Young-diagram inequalities for the SU(5) J₂–J₃ chain

For each n ∈ ℤ, the site aₙ has five states (colours), P swaps two sites, and

H = Σₙ [2 P(aₙ, aₙ₊₂) + P(aₙ, aₙ₊₃)].

Bound the ground-state energy per site, e, in exact rationals.

Bounds are rounded outwards (lower ones down, upper ones up), but values after ≈ are rounded to the nearest. The gap and percentages come from the printed bounds.

Averaged over n, let x = ⟨P(aₙ, aₙ₊₂)⟩ and y = ⟨P(aₙ, aₙ₊₃)⟩, so that e = 2x + y. A block here is two groups of sites, with one coupling inside each and one between them. The sum P(A) of all swaps in a group equals Σ(column − row) over the boxes of its Young diagram, which has at most five rows and is written by row lengths. The swaps across are P(A; B) = P(A ∪ B) − P(A) − P(B), and α⊗β → γ gives the diagrams of A, B and A ∪ B. A block's lowest level is a linear inequality on the means, and a linear program combines these.

Single bonds give x ≥ −1 and y ≥ −1, so e ≥ −2 − 1 = −3. Such blocks of three, four, five or six gain nothing in x and y alone.

Bring in the uncoupled p = ⟨P(aₙ, aₙ₊₄)⟩, which must cancel in the end:
- P(a₁, a₂, a₃, a₇; a₄, a₅) − P(a₄, a₅) is least for [1111]⊗[2] → [21111], at (−9 + 6 − 1) − 1 = −5, tied with [211]⊗[11] → [21111], [211]⊗[2] → [2211] and [22]⊗[2] → [222], so 3x + 3y + p ≥ −5.
- 2P(a₁, a₅; a₃) − P(a₁, a₅) is least for [11]⊗[1] → [111], at 2(−3 + 1) − (−1) = −3, tied with [2]⊗[1] → [21], so 4x − p ≥ −3.
Then e = (2/7)(3x + 3y + p) + (2/7)(4x − p) + (1/7)y ≥ −10/7 − 6/7 − 1/7 = −17/7 ≈ −2.4286. An optimal point is x = −5/7, y = −1, p = 1/7.

All two-group blocks of up to six among seven consecutive sites, with 6 unknowns, give e ≥ −12/5 = −2.4 from 4 inequalities, a separate certificate that is not printed. The uncoupled p was picked with hindsight, by trying subsets of the means in this program's certificate.

From above, take products of antisymmetrized blocks. A swap is −1 inside one, and between blocks its mean is the chance of equal colours. Periods of 1, 2, 3, 4 and 5 sites were searched.
- Single sites, repeated every four sites: give colour 1 to a₁, colour 2 to a₂, colour 3 to a₃ and colour 4 to a₄. Then x = 0 and y = 0, so e ≤ 0.
- Pairs, repeated every five sites: antisymmetrize a₂a₄ in colours {1, 2} and a₃a₅ in colours {3, 4}; give colour 5 to a₁. Then x = (3×0 − 2×1)/5 = −2/5 and y = (3×0 + 2×1/2)/5 = 1/5, so e ≤ −3/5 = −0.6.
- Up to five sites, repeated every five sites: antisymmetrize a₁a₂a₃a₄a₅ in a singlet. Then x = (−3×1 + 2×1/5)/5 = −13/25 and y = (−2×1 + 3×1/5)/5 = −7/25, so e ≤ −33/25 = −1.32.

Numerically, weighted clusters of 7 sites certify e ≥ −2.140 (0.3 s), and a matrix-product state of bond dimension 32 certifies e ≤ −1.653 (29 s). The gap between the rational bounds −12/5 (from all two-group blocks) and −33/25 is 1.08, about 48% of the best upper bound's depth below the infinite-temperature energy of 0.6.

The matrix-product state has x = −0.681, y = −0.292 and p = −0.161 (uncertified).